Temple's inequality for hard-core bosons on an open ladder of three rungs

The bonds ⟨ij⟩ are 1–2, 1–3, 2–4, 3–4, 3–5, 4–6, 5–6. N bosons, at most one to a site, have H = Σ [V nᵢnⱼ − t(bᵢ†bⱼ + bⱼ†bᵢ)]. Enclose the lowest eigenvalue E₀ for
  (a) N = 2; t = 1; V = 6
  (b) N = 2; t = 1; V = 8
  (c) N = 2; t = 2; V = 1

Bounds on energies and overlaps are rounded outwards (lower ones down, upper ones up). Percentages come from the rounded numbers as printed.

(a) No off-diagonal element is positive, so by Perron–Frobenius some ground state is nonnegative and has every symmetry. Up to the site permutations (1 5)(2 6) and (1 2)(3 4)(5 6), the amplitudes (with their weights) are ψ₁ on 110000 (2), ψ₂ on 101000 (4), ψ₃ on 100100 (4), ψ₄ on 100010 (2), ψ₅ on 100001 (2), ψ₆ on 001100 (1). The weight w counts the configurations that share an amplitude. H is symmetric for the squared norm Σ wψ², and ⟨H⟩ = Σ wψ(Hψ)/Σ wψ². On the amplitudes, H acts as
  (Hψ)₁ = 6ψ₁ − 2ψ₃
  (Hψ)₂ = 6ψ₂ − 2ψ₃ − ψ₄
  (Hψ)₃ = −ψ₁ − 2ψ₂ − ψ₅ − ψ₆
  (Hψ)₄ = −2ψ₂ − 2ψ₅
  (Hψ)₅ = −2ψ₃ − 2ψ₄
  (Hψ)₆ = −4ψ₃ + 6ψ₆

Delete row and column 5. What is left maps (2, 2, 5, 3, 3) to (2, −1, −9, −4, −2), so none of its levels is below the smallest entry-by-entry ratio of the second vector to the first (Barta). By interlacing, the second level of these equations is at least β = −9/5. Then ⟨(H − E₀)(H − β)⟩ ≥ 0 gives E₀ ≥ ⟨H⟩ − σ²/(β − ⟨H⟩), for a state of variance σ² with ⟨H⟩ < β (Temple), while E₀ ≤ ⟨H⟩.

ψ = (1, 1, 3, 3, 4, 1) has Hψ = (0, −3, −8, −10, −12, −6), and
  ⟨ψ|ψ⟩ = 2 + 4 + 36 + 18 + 32 + 1 = 93
  ⟨ψ|Hψ⟩ = −12 − 96 − 60 − 96 − 6 = −270
  ⟨Hψ|Hψ⟩ = 36 + 256 + 200 + 288 + 36 = 816
So ⟨H⟩ = −270/93 = −90/31 ≤ −2.9032 and σ² = 816/93 − (270/93)² ≈ 0.3455. In terms of the three sums, Temple's bound is (β⟨ψ|Hψ⟩ − ⟨Hψ|Hψ⟩)/(β⟨ψ|ψ⟩ − ⟨ψ|Hψ⟩), so E₀ ≥ [−(9/5)·(−270) − 816]/[−(9/5)·93 + 270] = −550/171 ≥ −3.2164.

ψ = (2, 3, 8, 11, 13, 4) has Hψ = (−4, −9, −25, −32, −38, −8), and
  ⟨ψ|ψ⟩ = 8 + 36 + 256 + 242 + 338 + 16 = 896
  ⟨ψ|Hψ⟩ = −16 − 108 − 800 − 704 − 988 − 32 = −2648
  ⟨Hψ|Hψ⟩ = 32 + 324 + 2500 + 2048 + 2888 + 64 = 7856
So ⟨H⟩ = −2648/896 = −331/112 ≤ −2.9553 and σ² = 7856/896 − (2648/896)² ≈ 0.0337. Then E₀ ≥ [−(9/5)·(−2648) − 7856]/[−(9/5)·896 + 2648] = −1931/647 ≥ −2.9846. This state's squared overlap with the ground state is at least (β − ⟨H⟩)/(β − E₀) (Eckart), and so by the lower bound at least 0.975.

Hence −2.9846 ≤ E₀ ≤ −2.9553, a gap of 0.99% of the trial energy's depth below the best unsymmetrized configuration (at 0). Numerically (uncertified) E₀ ≈ −2.9594, so the lower bound has 86% of the slack.

(b) Now
  (Hψ)₁ = 8ψ₁ − 2ψ₃
  (Hψ)₂ = 8ψ₂ − 2ψ₃ − ψ₄
  (Hψ)₃ = −ψ₁ − 2ψ₂ − ψ₅ − ψ₆
  (Hψ)₄ = −2ψ₂ − 2ψ₅
  (Hψ)₅ = −2ψ₃ − 2ψ₄
  (Hψ)₆ = −4ψ₃ + 8ψ₆

Delete row and column 5. What is left maps (1, 1, 3, 2, 2) to (2, 0, −5, −2, 4), so β = −5/3.

ψ = (0, 1, 2, 3, 4, 1) has Hψ = (−4, 1, −7, −10, −10, 0), and
  ⟨ψ|ψ⟩ = 4 + 16 + 18 + 32 + 1 = 71
  ⟨ψ|Hψ⟩ = 4 − 56 − 60 − 80 = −192
  ⟨Hψ|Hψ⟩ = 32 + 4 + 196 + 200 + 200 = 632
So ⟨H⟩ = −192/71 ≤ −2.7042 and σ² = 632/71 − (192/71)² ≈ 1.5886. Then E₀ ≥ [−(5/3)·(−192) − 632]/[−(5/3)·71 + 192] = −72/17 ≥ −4.2353.

ψ = (2, 3, 10, 13, 16, 4) has Hψ = (−4, −9, −28, −38, −46, −8), and
  ⟨ψ|ψ⟩ = 8 + 36 + 400 + 338 + 512 + 16 = 1310
  ⟨ψ|Hψ⟩ = −16 − 108 − 1120 − 988 − 1472 − 32 = −3736
  ⟨Hψ|Hψ⟩ = 32 + 324 + 3136 + 2888 + 4232 + 64 = 10676
So ⟨H⟩ = −3736/1310 = −1868/655 ≤ −2.8519 and σ² = 10676/1310 − (3736/1310)² ≈ 0.0162. Then E₀ ≥ [−(5/3)·(−3736) − 10676]/[−(5/3)·1310 + 3736] = −6674/2329 ≥ −2.8657. This state's squared overlap with the ground state is at least 0.988.

Hence −2.8657 ≤ E₀ ≤ −2.8519, a gap of 0.48% of the trial energy's depth below the best unsymmetrized configuration (at 0). Numerically E₀ ≈ −2.8550, so the lower bound has 78% of the slack.

(c) Now
  (Hψ)₁ = ψ₁ − 4ψ₃
  (Hψ)₂ = ψ₂ − 4ψ₃ − 2ψ₄
  (Hψ)₃ = −2ψ₁ − 4ψ₂ − 2ψ₅ − 2ψ₆
  (Hψ)₄ = −4ψ₂ − 4ψ₅
  (Hψ)₅ = −4ψ₃ − 4ψ₄
  (Hψ)₆ = −8ψ₃ + ψ₆

Delete row and column 3. What is left maps (1, 2, 5, 4, 1) to (1, −8, −24, −20, 1), so β = −5.

ψ = (2, 3, 4, 4, 4, 4) has Hψ = (−14, −21, −32, −28, −32, −28), and
  ⟨ψ|ψ⟩ = 8 + 36 + 64 + 32 + 32 + 16 = 188
  ⟨ψ|Hψ⟩ = −56 − 252 − 512 − 224 − 256 − 112 = −1412
  ⟨Hψ|Hψ⟩ = 392 + 1764 + 4096 + 1568 + 2048 + 784 = 10652
So ⟨H⟩ = −1412/188 = −353/47 ≤ −7.5106 and σ² = 10652/188 − (1412/188)² ≈ 0.2499. Then E₀ ≥ [−5·(−1412) − 10652]/[−5·188 + 1412] = −449/59 ≥ −7.6102.

ψ = (7, 10, 15, 13, 15, 14) has Hψ = (−53, −76, −112, −100, −112, −106), and
  ⟨ψ|ψ⟩ = 98 + 400 + 900 + 338 + 450 + 196 = 2382
  ⟨ψ|Hψ⟩ = −742 − 3040 − 6720 − 2600 − 3360 − 1484 = −17946
  ⟨Hψ|Hψ⟩ = 5618 + 23104 + 50176 + 20000 + 25088 + 11236 = 135222
So ⟨H⟩ = −17946/2382 = −2991/397 ≤ −7.5340 and σ² = 135222/2382 − (17946/2382)² ≈ 0.0070. Then E₀ ≥ [−5·(−17946) − 135222]/[−5·2382 + 17946] = −3791/503 ≥ −7.5368. This state's squared overlap with the ground state is at least 0.998.

Hence −7.5368 ≤ E₀ ≤ −7.5340, a gap of 0.037% of the trial energy's depth below the best unsymmetrized configuration (at 0). Numerically E₀ ≈ −7.53484, so the lower bound has 70% of the slack.